Error bounds on the valence population of C in CCl⁺

CCl⁺ has a bond of 1.54 Å, with z pointing from C to Cl. Ĥ is the Coulomb Hamiltonian of 10 electrons (12 more are frozen) in 8 orbitals: 5σ² 6σ² 2π⁴ 7σ² of Hartree–Fock (RHF) in cc-pVTZ, and the 3 virtual combinations closest to the STO-3G space. Its rounded integrals define a finite-basis problem, not the continuum one. Energies are in mEh, with totals counted from E(RHF) = −496.936 Eh. The Fock levels are 5σ −1586 (70% on Cl), 6σ −1122 (65% on Cl), 2π −873 (84% on Cl), 7σ −836 (82% on C), 3π −211 (84% on C) and 8σ 149 (54% on C). Percentages are uncertified weights of orbitals on atoms and, below, of vectors in excitations i → a of the RHF determinant (only the largest are listed).

ψ is the lowest of 328 ¹A₁ states (in C₂v), and A is the valence population of C, the number of electrons in its atomic orbitals. Operators are projected on these states. Atomic orbitals are the valence STO-3G functions, projected on the active orbitals and Löwdin-orthogonalized. Enclose ⟨A⟩ in ψ from the means E, a and standard deviations σ, Δ of Ĥ, A in trial states φ: the normalized Møller–Plesset wavefunctions through a given order. A sharp floor under the second level may be used. Bounds are rounded outwards. Widths are taken from the printed bounds; other table entries, intermediate steps and diagnostics use unrounded values.

As an exception, ratios quoted in the text come from the printed numbers. Bounds on sin θ are rounded up, and the worst-case cos θ down.

The one-electron matrix of A has the rounded eigenvalues 0 (×4), 1 (×4). Filling the unrounded ones from either end with 5 pairs gives A₋ = 2 ≤ A ≤ A₊ = 8. Shell by shell, RHF gives 2×0.2964 (5σ) + 2×0.3474 (6σ) + 4×0.1604 (2π) + 2×0.8163 (7σ) ≈ 3.562. The determinant's Δ² = 4×0.367² (2π → 3π) + 2×0.366² (5σ → 8σ) + 2×0.243² (6σ → 8σ) + 2×0.235² (7σ → 8σ) ≈ 1.02², and its σ² = 346² is 22% 2π² → 3π², 16% 2π 7σ → 3π 8σ and 13% 6σ 2π → 3π 8σ. The second ¹A₁ level (86% 2π → 3π), rounded down, is β = 192. A verified Cholesky factorization of Ĥ − β plus a rank-one term proves that only ψ lies below it (this step needs the whole matrix, and is not timed below).

Write ψ = φ cos θ + χ sin θ, with χ ⊥ φ. Any admixture of levels above β adds to the spread of φ's energy, so (Temple, Eckart) tan θ ≤ σ/(β − E), which for order 1 is 176.1/(192 + 72.0): at worst, sin θ = 0.555 and cos θ = 0.8318. If B ⪰ 0 has mean b in φ, Cauchy–Schwarz gives ⟨B⟩ ≥ ⟨ψ|B|φ⟩²/b ≥ (b cos θ − Δ sin θ)²/b for a positive bracket (Weinhold). Here a = 3.589 and Δ = 0.8592. For B = A − 2 the bracket is 1.589×0.8318 − 0.8592×0.555 = 0.845, so ⟨A⟩ ≥ 2 + 0.845²/1.589 ≈ 2.44. For B = 8 − A the bracket is 4.411×0.8318 − 0.8592×0.555 = 3.192, so ⟨A⟩ ≤ 8 − 3.192²/4.411 ≈ 5.7.

The same steps for each trial state, with the milliseconds taken to find it, give:
φ | dimension | ms | E | σ | a | Δ | sin θ ≤ | lower | upper
RHF | 1 | <0.1 | 0.0 | 346 | 3.562 | 1.02 | 0.875 | A₋ | 7.64
order 1 | 44 | 0.2 | −72.0 | 176 | 3.589 | 0.859 | 0.555 | 2.44 | 5.69
order 2 | 251 | 0.3 | −83.4 | 138 | 3.672 | 0.857 | 0.449 | 2.73 | 5.20
order 3 | 328 | 0.3 | −86.2 | 128 | 3.647 | 0.830 | 0.418 | 2.80 | 5.01
order 4 | 328 | 0.4 | −87.1 | 123 | 3.677 | 0.842 | 0.404 | 2.85 | 4.98
order 6 | 328 | 0.5 | −87.9 | 114 | 3.677 | 0.839 | 0.379 | 2.90 | 4.86
order 8 | 328 | 0.6 | −88.4 | 105 | 3.675 | 0.837 | 0.350 | 2.97 | 4.74

Every interval contains the RHF value, 3.562, so the direction of the correlation shift is not decided. The width at order 8 is 17 times 0.103, the distance from RHF's 3.562 to the uncertified true 3.665.

Diagonalization (uncertified) gives E₀ = −90.54 and ⟨A⟩ = 3.6647, and locates the slack. For some of the trial states, the table compares the bound on sin θ that an exact E₀ would allow with the true value, and then shows what the error χ is made of and how much it changes ⟨A⟩:
φ | E − E₀ | Eckart's √((E − E₀)/(β − E₀)) | true sin θ | χ | unsigned cosine of χ and (A − a)φ | linear term, sin 2θ ⟨χ, Aφ⟩ | ⟨A⟩ − a
order 1 | 18 | 0.26 | 0.15 | 42% singles | 0.29 | 0.073 | 0.075
order 2 | 7.1 | 0.16 | 0.077 | 54% doubles | 0.084 | −0.011 | −0.0073
order 3 | 4.3 | 0.13 | 0.050 | 34% singles | 0.17 | 0.014 | 0.017
order 4 | 3.4 | 0.11 | 0.034 | 37% doubles | 0.26 | −0.015 | −0.013
order 6 | 2.7 | 0.097 | 0.026 | 30% triples | 0.32 | −0.014 | −0.012

At order 2, the bound on sin θ is 5.8 times the truth: it allows for an error only 283 above E₀, while the root-mean-square excitation is 1790. For order 2, (A − a)φ is 92% singles and χ mainly doubles, and taking the two as parallel overstates the linear term 12-fold.

With order 8's sin θ ≤ 0.350, other observables are bounded too:
observable | range | RHF | a | Δ | lower | upper
dipole moment μ_z, Σqz over all charges q, about the centre of nuclear charge (in D) | [−16.2, 36.1] | −0.2 | 0.4 | 5.63 | −5.1 | 8.4
valence s population of Cl, the number of electrons in that atomic orbital | [0, 2] | 1.84 | 1.84 | 0.375 | 1.38 | A₊

Varying C–Cl, with new orbitals, order 8 gives:
C–Cl | β − E | σ | sin θ ≤ | range | a | Δ | lower | upper
1.30 Å | 405 | 1.69 | 0.00417 | [2, 8] | 3.962 | 0.918 | 3.954 | 3.970
1.54 Å | 280 | 105 | 0.350 | [2, 8] | 3.68 | 0.837 | 2.97 | 4.74
1.80 Å | −776 | 2070 | no bound | – | – | – | – | –
2.10 Å | −4420 | 2660 | no bound | – | – | – | – | –
2.50 Å | −402 | 1600 | no bound | – | – | – | – | –